Bounds on the spread of a 5a₁′ hole in GaH₃

GaH₃ is trigonal planar, in the yz plane with one bond along z. It has Ga–H = 1.57 Å. Ĥ is the Coulomb Hamiltonian of 6 electrons (28 more are frozen) in 7 orbitals: 5a₁′² 4e′⁴ of Hartree–Fock (RHF) in cc-pVDZ, and the 4 virtual combinations closest to the STO-3G space. Its rounded integrals define a finite-basis problem, not the continuum one. Energies are in eV, with totals counted from E(RHF) = −1924.928 Eh. The Fock levels are 5a₁′ −16.31 (57% on Ga), 4e′ −11.62 (60% on H), 3a₂″ 3.56 (100% on Ga), 6a₁′ 9.22 (57% on H) and 5e′ 13.71 (61% on Ga). Percentages are uncertified weights of orbitals on sets of like atoms and, below, of vectors in excitations i → a of the RHF determinant (only the largest are listed).

ψ is the lowest of 152 ¹A₁ states (in C₂v). An electron is suddenly removed from 5a₁′. Bound the probability F(t) that the ion is left less than t above ψ, from k Lanczos steps on the normalized hole state. Their diagonal and off-diagonal elements a_k and b_k are fixed by its first 2k energy moments (ψ comes from an untimed, verified diagonalization). Bounds are rounded outwards. Widths are taken from the printed bounds; other table entries, intermediate steps and diagnostics use unrounded values.

The 5a₁′ spin orbital has occupation 0.9902, and its hole spreads over 144 ²A₁ states with mean a₁ = 16.572, against Koopmans' 16.31. The variance, b₁² = 3.032², is 48% 4e′² → 6a₁′ and 46% 4e′² → 5e′. By Cantelli, F(13) ≤ 3.032²/(3.032² + 3.572²) ≈ 0.419 and F(25) ≥ 8.428²/(3.032² + 8.428²) ≈ 0.885.

With a₂ = 26.077 and b₂ = 5.352, the orthonormal polynomials at t = 19 are p₁ = 2.428/3.032 = 0.8008 and p₂ = (−7.077×0.8008 − 3.032)/5.352 = −1.6254. So a line at 19 can hold at most 1/(1 + 0.8008² + 1.6254²) ≈ 0.234. It does so when the Lanczos matrix is extended to 3×3 with the diagonal element 19 − 5.352×0.8008/(−1.6254) ≈ 21.6, which gives the rounded weights 0.7319 at 15.2, 0.2335 at 19 and 0.0346 at 30.1. By the Chebyshev–Markov–Stieltjes inequalities, its weight below t, without and with that line, encloses the true one: F(19) is in [0.731, 0.966]. No gap is needed.

The chain goes on with (a, b) = (41.5, 7.6), (43.0, 13.6), …, and 32 steps take 3 ms. The table bounds F(t), and its last row the most that any cell of a fine partition of the energy axis can hold:
t | k = 1 | k = 2 | k = 4 | k = 8 | k = 16 | k = 32
13 | [0, 0.419] | [0, 0.130] | [0, 0.004] | [0, 0.001] | [0, 0.001] | [0, 0.001]
15 | [0, 0.789] | [0, 0.656] | [0, 0.099] | [0, 0.001] | [0, 0.001] | [0, 0.001]
16 | [0, 0.966] | [0.018, 0.945] | [0.662, 0.903] | [0.897, 0.899] | [0.898, 0.899] | [0.898, 0.899]
17 | [0.019, 1] | [0.356, 0.956] | [0.865, 0.904] | [0.898, 0.899] | [0.898, 0.899] | [0.898, 0.899]
18 | [0.181, 1] | [0.610, 0.961] | [0.884, 0.905] | [0.898, 0.899] | [0.898, 0.899] | [0.898, 0.899]
19 | [0.390, 1] | [0.731, 0.966] | [0.890, 0.907] | [0.898, 0.899] | [0.898, 0.899] | [0.898, 0.899]
21 | [0.680, 1] | [0.831, 0.976] | [0.894, 0.913] | [0.898, 0.899] | [0.898, 0.899] | [0.898, 0.899]
25 | [0.885, 1] | [0.897, 0.998] | [0.898, 0.997] | [0.967, 0.991] | [0.990, 0.991] | [0.990, 0.991]
any one line | ≤ 1 | ≤ 0.94 | ≤ 0.91 | ≤ 0.90 | ≤ 0.90 | ≤ 0.90

Diagonalization (uncertified) finds the main lines 0.90 at 15.58 (87% 5a₁′ hole), 0.092 at 24.70 (50% 4e′² → 6a₁′) and 0.0073 at 30.29 (42% 5a₁′ 4e′ → 5e′). By k = 32, at least 10% of the 5a₁′ hole is provably outside its strongest line.

For each hole, the same bounds on F at a window's two ends bound the weight in it:
hole | occupation | a₁ | b₁ | k | heaviest Ritz line | window | weight in it
5a₁′ | 0.990 | 16.57 | 3.03 | 32 | 0.898 at 15.58 | 14 to 18 | [0.898, 0.899]
4e′ | 0.986 | 11.98 | 3.79 | 32 | 0.948 at 11.12 | 9 to 13 | [0.947, 0.948]